Lower bounds from spin-reflection positivity for an 11-site piece of the triangular lattice in the attractive Hubbard model

The sites, with one orbital each, lie on a triangular grid:

 1   2       3   4
   5   6   7   8   9
        10      11

The 17 nearest-neighbour bonds are 1–2, 3–4, 5–6–7–8–9, 1–5, 2–5, 2–6, 3–7, 3–8, 4–8, 4–9, 6–10, 7–10, 8–11 and 9–11. The Hamiltonian is H = −t Σ hᵢⱼ + U Σ nᵢ↑nᵢ↓, where hᵢⱼ = Σσ (c†ᵢσ cⱼσ + h.c.) hops along a bond. Here t = 1 and U = −6, so energies are in units of t.

E(N) is the lowest energy of this finite lattice model with N electrons. We certify E(4) and its even neighbours.

Bounds are rounded outwards (lower ones down, upper ones up), unless marked ≈. Differences and percentages come from the printed numbers, and errors marked < are rounded up.

Every multiplet of 4 electrons has a state with two of each spin. Its amplitudes form a 55×55 matrix W, indexed by the up and down occupations a and b. H acts as L(W) = TW + WT + D∘W, where T is the one-body operator for two spinless fermions, ∘ multiplies entries and D(a, b) = −6a·b. So D is minus a Gram matrix.

Replacing a Hermitian W by |W| can't raise that term and changes no other, so some lowest state has W₀ ⪰ 0 (Lieb). If W ≻ 0 and L(W) ⪰ eW, then E(4) tr(W₀W) = tr(W₀L(W)) ≥ e tr(W₀W). This matrix form of Barta's bound needs only 55×55 factorizations for 3,025 amplitudes. The one-electron levels are −3.373, −2.720, −1.549, −0.639, 0.173, 0.579, 1, 1.204, 1.536, 1.726 and 2.064. W = 1 has L(W) = 2T − 12, so the lowest two give e ≈ 2×(−6.093) − 12 = −24.186. The best determinant found gives −15.73424 and a converged Lanczos vector −17.09481. Errors below are measured from the latter, as shares of the correlation energy between the two, 1.36057.

The matrix exp(−βT) is a number-projected BCS state, and multiplying its entries by exp(−gD), a Gutzwiller factor, keeps it positive. With tr W² = 1 and δ = 10⁻⁷ added to the diagonal, the largest e and the Rayleigh quotient bracket E(4) (a dash is below −100):

β | g = 0 | g = 0.05 | g = 0.1 | g = 0.2 | g = 0.3
0.15 | [−20.2, −14.8] | [−20.9, −14.2] | [−21.6, −13.7] | [−22.6, −13.0] | [−23.3, −12.5]
0.3 | [−18.1, −16.16] | [−18.8, −15.7] | [−19.7, −15.1] | [−21.2, −13.9] | [−22.4, −13.1]
0.4 | [−28, −16.34] | [−17.94, −16.29] | [−18.8, −15.8] | [−20.5, −14.5] | [−21.8, −13.5]
0.7 | [–, −15.7] | [−28, −16.56] | [−17.81, −16.76] | [−19.0, −15.8] | [−20.7, −14.4]
1.5 | [–, −14.9] | [−41, −16.0] | [−24.5, −16.76] | [−19.7, −16.62] | [−20.1, −15.2]
3 | [–, −14.7] | [−56, −15.8] | [−59, −16.58] | [−69, −16.62] | [−74, −15.3]

The best lower bound here, at β = 0.7 and g = 0.1, errs by 53%, and the best upper bound, at the same point, by 25%. Lanczos vectors grown from W = 1 needn't be positive, so δ is tuned for their lower bounds.

steps | least eigenvalue of W | δ | E(4) ≥ | error | E(4) ≤ | error
4 | 0.001 | 0.1 | −18.25 | 85% | −16.542 | 41%
8 | −0.01 | 0.03 | −18.86 | 130% | −17.068 | 2.0%
12 | 4×10⁻⁴ | 0.003 | −18.31 | 89% | −17.0935 | 0.096%
16 | −2×10⁻⁵ | 0.001 | −17.36 | 19% | −17.09467 | 0.010%
24 | 3×10⁻⁴ | 3×10⁻⁵ | −17.108 | 0.97% | −17.09481 | <0.0008%

After 63 Lanczos steps, W's eigenvalues begin 0.816, 0.300, 0.224, 0.203 and 0.187. With δ = 10⁻⁹ it proves −17.09482 ≤ E(4) ≤ −17.09481, in 0.04 s. Other sectors go the same way.

N | size of W | free electrons | E(N) ≥ | E(N) ≤ | E(N) − E(N − 2)
2 | 11 | −6.746 | −8.8689 | −8.8688 | –
4 | 55 | −12.186 | −17.0949 | −17.0948 | [−8.2261, −8.2259]
6 | 165 | −15.284 | −24.2388 | −24.2387 | [−7.1440, −7.1438]
8 | 330 | −16.562 | −30.6263 | −30.6262 | [−6.3876, −6.3874]

So at N = 4 the next pair costs 1.0819 to 1.0823 more than the last, against 2.342 for free electrons.